The C4–N8 π bond order in cytosine from density matrices under an energy cap

Cytosine, C₄H₅N₃O, is the planar ring NH–C(O)–N–C(NH₂)–CH–CH, numbered 1 to 6 in that order, with O7 on C2 and N8 on C4. The ring atoms lie on a circle in the yz plane, with z pointing from its centre to N1 and numbers increasing from +z towards +y, and outside bonds are radial (120° angles within substituents). It has N1–C2 = 1.41, C2–N3 = 1.39, N3–C4 = 1.32, C4–C5 = 1.44, C5–C6 = 1.36, C6–N1 = 1.36, C2–O7 = 1.22, C4–N8 = 1.35, N–H = 1.01 and C–H = 1.09 Å. Ĥ is the Coulomb Hamiltonian of 10 π electrons (48 more are frozen) in 8 orbitals: π₁² π₂² π₃² π₄² π₅² of Hartree–Fock (RHF) in cc-pVDZ, and the 3 virtual π combinations closest to the STO-3G space. Its rounded integrals define a finite-basis problem, not the continuum one. Energies are in mEh, with totals counted from E(RHF) = −392.645 Eh. The Fock levels are π₁ −616 (28% on N1), π₂ −534 (43% on N8), π₃ −479 (36% on O7), π₄ −377 (41% on N8), π₅ −331 (30% on C5), π₆ 193 (37% on C6), π₇ 269 (38% on C2) and π₈ 427 (23% on C4). Percentages are uncertified weights of orbitals on atoms and, below, of vectors in excitations i → a of the RHF determinant (only the largest are listed).

ψ is the lowest of 1176 ¹A′ states (in Cs), and A is the C4–N8 π bond order, ½(u†v + v†u) summed over spin, for their atomic p_x orbitals u and v. Operators are projected on these states. Atomic orbitals are the valence STO-3G functions, projected on the active orbitals and Löwdin-orthogonalized. Enclose ⟨A⟩ in ψ by semidefinite programs over the 1108 elements of the one- and two-electron density matrices, given the electron number N, the spin S and an upper bound U on the energy. Bounds are rounded outwards. Widths are taken from the printed bounds; other table entries, intermediate steps and diagnostics use unrounded values.

The one-electron matrix of A has the rounded eigenvalues −0.5, 0 (×6), 0.5. Filling the unrounded ones from either end with 5 pairs gives A₋ = −1 ≤ A ≤ A₊ = 1. Shell by shell, RHF gives 2×0.0711 (π₁) + 2×0.3179 (π₂) − 2×3×10⁻⁵ (π₃) − 2×0.1346 (π₄) − 2×0.0030 (π₅) ≈ 0.503. Every state has ⟨O†O⟩ ≥ 0 for O ~ aa (D), a†a† (Q) and a†a (G), and ⟨O†O + OO†⟩ ≥ 0 for aaa (T1). For O ~ a†a that keep its spin and spatial symmetry, the eigenstate ψ also obeys 28 Brillouin equations ⟨[Ĥ, O]⟩ = 0 (B) and, being the lowest, stability, ⟨[O†, [Ĥ, O]]⟩ ≥ 0 (St). So ⟨A⟩ lies between the extremes of A over all density matrices that pass these tests and have ⟨Ĥ⟩ ≤ U; no gap is needed. With U = −60.66, from full CI, verified dual solutions give these intervals, whose widths are in units of 0.0164, the distance from RHF's 0.5028 to the uncertified true 0.4864:
conditions | largest block | seconds | energy ≥ | ⟨A⟩ | width
D and occupations ≤ 2 | 36 | 2.4 | −3801 | [A₋, A₊] | 120
DQ | 36 | 5.4 | −220 | [−0.28, 0.79] | 65
DQG | 64 | 11 | −71 | [0.33, 0.62] | 18
DQG + B | 64 | 11 | −71 | [0.435, 0.523] | 5.4
DQG + T1 | 168 | 40 | −64.3 | [0.40, 0.57] | 10
DQG + T1 + B | 168 | 36 | −64.3 | [0.460, 0.512] | 3.2

B removes 70% of the DQG width. It cannot raise the energy bound, since the relaxed set is closed under orbital rotations. T1 takes the distance from that bound to U from 10.34 to 3.64, for which a square-root law predicts a width of 0.29×√(3.64/10.34) ≈ 0.17; it is 0.17. Keeping occupations between 0 and 2, DQG + B gives [0.427, 0.526] without D, [0.33, 0.57] without Q and [−0.11, 0.63] without G.

On states of this N and S, with the squares O†O sorted by O's spin, the DQG certificates read, with rounded multipliers, A − 0.33 ⪰ 0.00763(U − Ĥ) + squares, whose mean in ψ includes 39% from singlet G, 25% from triplet G and 21% from singlet Q; and 0.62 − A ⪰ 0.00593(U − Ĥ) + squares, whose mean in ψ includes 45% from singlet G, 22% from triplet G and 20% from singlet Q. DQG's extreme one-electron density matrices (uncertified) differ most in:
element | of A | at the minimum | in ψ | at the maximum
π₄–π₆ | 0.193 | −0.157 | −0.018 | 0.115
π₄–π₇ | 0.124 | −0.105 | −0.033 | 0.067
π₄–π₈ | 0.169 | −0.090 | −0.005 | 0.069
π₂–π₆ | 0.112 | −0.040 | 0.029 | 0.082
The minimum has |⟨[Ĥ, O]⟩| = 99 for the rotation of π₄ into π₆, and a violated doublet T1 condition, led by a(π₃) a(π₅) a(π₈). The maximum has |⟨[Ĥ, O]⟩| = 120 for the rotation of π₄ into π₆, and a violated doublet T1 condition, led by a(π₃) a(π₈) a(π₅).

Looser caps give these intervals, beside the extremes over genuine states under the same cap:
cap U | all ¹A′ states (uncertified) | DQG | DQG + B | DQG + B + St
none | – | [A₋, A₊] | [−0.66, 0.91] | [−0.09, 0.78]
0 (RHF) | [0.10, 0.78] | [0.06, 0.79] | [0.31, 0.59] | [0.31, 0.59]
−57.4 (CISD) | [0.41, 0.56] | [0.31, 0.63] | [0.42, 0.53] | [0.42, 0.53]
−60.66 (full CI) | [0.4819, 0.4909] | [0.33, 0.62] | [0.435, 0.523] | [0.436, 0.523]

Under the RHF and CISD caps, DQG + B gives a narrower interval than perfect knowledge of which density matrices belong to states would. With no cap, B and St leave 44% of DQG's interval, and B alone 78%.